Seven particles with a logarithmic potential in two dimensions: the lowest level of each permutation symmetry

Seven particles of equal mass move in the two-dimensional continuum at zero total momentum, with H = Σpᵢ²/2m + Σv(rᵢⱼ) over 21 pairs and v(r) = ln r. Units are ħ = m = 1. Functions of their positions are sorted by Young diagrams, from the symmetric [7] to the antisymmetric [1,1,1,1,1,1,1]. Bound the bottom E of the spectrum for each diagram. Which orderings follow?

Bounds and ranges are rounded outwards (lower ends down, upper ends up). Gaps come from the printed numbers.

Pairs. At zero total momentum H is the sum over pairs of ap² + v with a = 2/7 (Hall–Post), so an even pair is above that operator's lowest even level, and an odd pair above its lowest odd one. These are at least −0.0999 and 0.7598. On average, even pairs outnumber odd ones by the diagram's content, Σ(column − row).
Stars. H is also half the sum, over each choice of a central particle, of the others moving independently around it in ap² + v with a = 1/6 (Lévy-Leblond). They must fill its levels as if each column of the diagram were one kind of fermion. Let Fₙ be the sum of the lowest n states; labels such as 1p count the levels within a partial wave. A column of length n then contributes [(7 − n)Fₙ + nFₙ₋₁]/2. The lowest states are at or above −0.3694 (1s), 0.4903 (1p ×2), 0.7653 (2s) and 0.9484 (1d ×2).
diagram | content | even, odd pairs | pairs: E ≥
[7] | 21 | 21, 0 | −2.10
[6,1] | 14 | 17.5, 3.5 | 0.91
[5,2] | 9 | 15, 6 | 3.06
[5,1,1] | 7 | 14, 7 | 3.92
[4,3] | 6 | 13.5, 7.5 | 4.34
[4,2,1] | 3 | 12, 9 | 5.63
[4,1,1,1] | 0 | 10.5, 10.5 | 6.92
[3,3,1] | 1 | 11, 10 | 6.49
[3,2,2] | −1 | 10, 11 | 7.35
[3,2,1,1] | −3 | 9, 12 | 8.21
[3,1,1,1,1] | −7 | 7, 14 | 9.93
[2,2,2,1] | −6 | 7.5, 13.5 | 9.50
[2,2,1,1,1] | −9 | 6, 15 | 10.79
[2,1,1,1,1,1] | −14 | 3.5, 17.5 | 12.94
[1,1,1,1,1,1,1] | −21 | 0, 21 | 15.95
Stars beat pairs for none of these; for [1,1,1,1,1,1,1] they give 3.5 F₆ ≥ 11.45.

Upper bounds come from one determinant for each column, a product that has exactly that symmetry because the columns fill nested sets of oscillator orbitals, the lowest being exp(−r²/2s), filled in the order x, y, xx, xy, …. With Q quanta, their internal kinetic energy is (Q + 6)/2s, and their potential energy is a sum of Talmi integrals Iₖ, the means of v in the densities r²ᵏ exp(−r²/2s). As v is concave in r², any tangent α + λr² lies above it, and that solvable problem bounds E from the same side (envelope theory). The gap to the best lower bound is relative to the trial state's kinetic energy.
diagram | Q | ⟨V⟩ | s | E ≤ | envelope: E ≤ | gap
[7] | 0 | 21I₀ | 0.286 | −1.43 | 4.63 | 6.4%
[6,1] | 1 | (35/2)I₀ + (7/2)I₁ | 0.333 | 1.94 | 7.87 | 9.8%
[5,2] | 2 | (59/4)I₀ + (11/2)I₁ + (3/4)I₂ | 0.381 | 4.90 | 10.67 | 18%
[5,1,1] | 2 | 14I₀ + 7I₁ | 0.381 | 5.09 | 10.67 | 11%
[4,3] | 3 | (51/4)I₀ + 6I₁ + (9/4)I₂ | 0.429 | 7.51 | 13.14 | 30%
[4,2,1] | 3 | (23/2)I₀ + (17/2)I₁ + I₂ | 0.429 | 7.83 | 13.14 | 21%
[4,1,1,1] | 4 | (81/8)I₀ + 10I₁ − (11/8)I₂ + (9/4)I₃ | 0.476 | 9.96 | 15.36 | 29%
[3,3,1] | 4 | (39/4)I₀ + (17/2)I₁ + (11/4)I₂ | 0.476 | 10.24 | 15.36 | 36%
[3,2,2] | 4 | 9I₀ + 10I₁ + 2I₂ | 0.476 | 10.43 | 15.36 | 29%
[3,2,1,1] | 5 | (131/16)I₀ + (181/16)I₁ − (27/16)I₂ + (51/16)I₃ | 0.524 | 12.25 | 17.36 | 38%
[3,1,1,1,1] | 6 | (25/4)I₀ + (107/8)I₁ − (7/2)I₂ + (39/8)I₃ | 0.571 | 14.38 | 19.19 | 42%
[2,2,2,1] | 6 | 6I₀ + (99/8)I₁ − (3/4)I₂ + (27/8)I₃ | 0.571 | 14.57 | 19.19 | 48%
[2,2,1,1,1] | 7 | (79/16)I₀ + (221/16)I₁ − (63/16)I₂ + (99/16)I₃ | 0.619 | 16.31 | 20.87 | 53%
[2,1,1,1,1,1] | 8 | 3I₀ + 17I₁ − 8I₂ + 9I₃ | 0.667 | 18.21 | 22.42 | 50%
[1,1,1,1,1,1,1] | 11 | (173/8)I₁ − (39/2)I₂ + (207/8)I₃ − (53/4)I₄ + (25/4)I₅ | 0.81 | 22.74 | 26.50 | 65%

What follows. The bounds order 72 of the 105 pairs of diagrams, through chains of these steps: [7] is below [6,1]; [6,1] is below [5,2], [5,1,1] and [4,3]; [5,2] and [5,1,1] are below [4,2,1], [4,1,1,1], [3,3,1] and [3,2,2]; [4,3] and [4,2,1] are below [3,2,1,1], [3,1,1,1,1], [2,2,2,1] and [2,2,1,1,1]; [4,1,1,1], [3,3,1] and [3,2,2] are below [2,2,1,1,1], [2,1,1,1,1,1] and [1,1,1,1,1,1,1]; [3,2,1,1] is below [2,1,1,1,1,1] and [1,1,1,1,1,1,1]; and more. The step from [7] to [6,1] costs between 2.3 and 4.1.